A lower bound from overlapping impurity models for a C₁₄H₁₄ anion with one hexagon in the Hubbard model

The neutral parent is C₁₄H₁₄, with the SMILES [CH2]C=Cc1ccccc1C(=C)C([CH2])=C. Its 14 carbons, numbered in that order, have one π orbital each, and the 14 bonds are 1–2–…–11, 12–13, 4–9, 10–12 and 12–14. The Hamiltonian is H = −t Σ hᵢⱼ + U Σ nᵢ↑nᵢ↓, where hᵢⱼ = Σσ (c†ᵢσ cⱼσ + h.c.) hops along a bond. Here t = 1 and U = 2, so energies are in units of t.

We bound E₀, the lowest energy of this finite lattice model with 15 π electrons, by writing H as small impurity models plus free electrons.

Bounds are rounded outwards (lower ones down, upper ones up). Gaps and their percentages come from the printed numbers.

The Hückel levels are ±2.329, ±1.860, ±1.542, ±1.156, ±1, ±0.635 and 0 (twice), so 15 free electrons leave an open shell, with three in the two orbitals at 0. The best determinant found gives −9.318 and a matrix-product state of bond dimension 320 gives E₀ ≤ −10.183. The difference, 0.865, serves as the correlation energy.

Let P be the spin-summed density matrix of free electrons at a temperature τ. For τ = 0.5, the best of seven tried for single atoms, the chemical potential is 0.18 and the occupations, each rounded from its full value, are 1.99, 1.97, 1.94, 1.87, 1.83, 1.67, 1.18 (×2), 0.58, 0.33, 0.25, 0.12, 0.07 and 0.03. In P, atom i is tied to just one other orbital, its bath fᵢ ∝ Σ Pᵢⱼcⱼ over j ≠ i. Since 2n↑n↓ = (n − 1)² + (n − 1), we take from H, for each atom, the two-orbital piece (nᵢ − 1)² − vΣσ(c†ᵢσfᵢσ + h.c.) + a(nᵢ − 1) + b(Σσ f†ᵢσfᵢσ − 1), with fᵢ normalized. What remains has no interaction, and the lowest energies of all the parts add up to a lower bound, although the fᵢ overlap. A piece's lowest energy is taken over all electron numbers. Below, fᵢ is row i of 100P, rounded and without its smallest entries, for the first of the equivalent atoms; v, a and b are tuned; and the slack is the piece's mean in the symmetry-averaged trial state less its bound.

atoms | fᵢ ∝ | v | a | b | energy ≥ | slack
1 | 64c₂ − 9c₄ − 6c₃ | 0.36 | −0.49 | −0.24 | −0.3865 | 0.068
2 | 64c₁ + 55c₃ − 8c₅ − 7c₉ + 3c₇ | 0.67 | −0.29 | −0.18 | −0.9323 | 0.048
3 | 55c₂ + 50c₄ − 6c₁ − 6c₆ − 6c₁₀ − 5c₈ − 3c₅ − 3c₉ | 0.41 | −0.63 | −0.28 | −0.4810 | 0.083
4 | 51c₅ + 50c₃ + 46c₉ − 14c₇ − 9c₁ − 7c₁₁ − 4c₁₂ | 0.57 | −0.47 | −0.28 | −0.7511 | 0.060
5 | 58c₆ + 51c₄ − 16c₈ − 8c₂ − 4c₁₀ − 3c₃ − 3c₇ | 0.47 | −0.4 | −0.22 | −0.5703 | 0.067
6 | 58c₅ + 56c₇ − 15c₉ − 6c₃ − 3c₈ + 3c₁₁ | 0.51 | −0.46 | −0.31 | −0.6399 | 0.053
7 | 58c₈ + 56c₆ − 14c₄ − 5c₁₀ + 3c₂ − 3c₅ | 0.49 | −0.51 | −0.38 | −0.6031 | 0.053
8 | 58c₇ + 52c₉ − 16c₅ − 9c₁₁ − 5c₃ − 5c₁₂ − 3c₆ | 0.53 | −0.39 | −0.22 | −0.6770 | 0.053
9 | 52c₈ + 46c₄ + 44c₁₀ − 15c₆ − 7c₂ − 6c₁₃ − 6c₁₄ − 3c₃ − 3c₁₁ | 0.49 | −0.55 | −0.38 | −0.6072 | 0.071
10 | 60c₁₁ + 44c₉ + 41c₁₂ − 6c₃ − 5c₇ − 4c₅ − 3c₁₃ − 3c₁₄ | 0.55 | −0.48 | −0.39 | −0.7097 | 0.073
11 | 60c₁₀ − 10c₁₃ − 10c₁₄ − 9c₈ − 7c₄ + 3c₆ − 3c₉ − 3c₁₂ | 0.3 | −0.45 | −0.19 | −0.2964 | 0.069
12 | 57c₁₃ + 57c₁₄ + 41c₁₀ − 5c₈ − 4c₄ − 3c₁₁ | 0.86 | −0.54 | −0.35 | −1.2969 | 0.079
13, 14 | 57c₁₂ − 10c₁₁ − 6c₉ − 6c₁₄ − 3c₁₀ | 0.22 | −0.58 | −0.11 | −0.1923 | 0.142

The 14 pieces add up to at least −8.336. H's one-body matrix less theirs has eigenvalues e = −0.2595, 0.2460, 0.3861, 0.5803, 0.6153, 0.6262, 0.6296, 0.6326, 0.6339, 0.6877, 0.9856, 1.2109, 1.4695 and 2.0159, and the remainder is Σ e(n − 1) over those orbitals, plus (U/2)(15 − 14) = 1. With 15 electrons Σ e(n − 1) is at least −4.180, so E₀ ≥ 1 − 4.18 − 8.336 = −11.516. The 14 pieces' slacks add up to 1.061, which is 80% of the 1.333 between this and the upper bound.

With P unrounded, τ sets how far the baths reach. A piece can also be a bond with its baths (orthogonalized to it and each other), any one-body terms and tuned shares of U. Each bound is found and verified in about 0.2 s for atoms and 1.1 s for bonds, and gaps are shares of the correlation energy.

τ | neighbours' share of Σ Pᵢⱼ², i ≠ j | E₀ ≥ from 14 atoms | gap | E₀ ≥ from 14 bonds | gap
0.1 | 88% | −11.560 | 159% | −10.742 | 65%
0.2 | 90% | −11.547 | 158% | −10.725 | 63%
0.3 | 92% | −11.525 | 155% | −10.700 | 60%
0.5 | 96% | −11.491 | 151% | −10.663 | 55%
0.7 | 98% | −11.560 | 159% | −10.680 | 57%
1 | 99% | −11.689 | 174% | −10.729 | 63%
2 | 99.9% | −11.875 | 196% | −10.828 | 75%

Without baths, the bounds and gaps are −15.043 (562%) for atoms, −13.402 (372%) for bonds, −11.861 (194%) for triples and −10.879 (80%) for connected sets of four. At best, −10.663 ≤ E₀ ≤ −10.183. At other U, the best of those temperatures give:

U | best determinant | E₀ ≤ | τ | E₀ ≥ from atoms | gap | τ | E₀ ≥ from bonds | gap
1 | −13.130 | −13.239 | 0.1 | −13.928 | 632% | 0.1 | −13.571 | 305%
4 | −3.345 | −5.137 | 1 | −7.431 | 128% | 1 | −6.039 | 50%
8 | 3.513 | 1.767 | 2 | −1.342 | 178% | 2 | 0.329 | 82%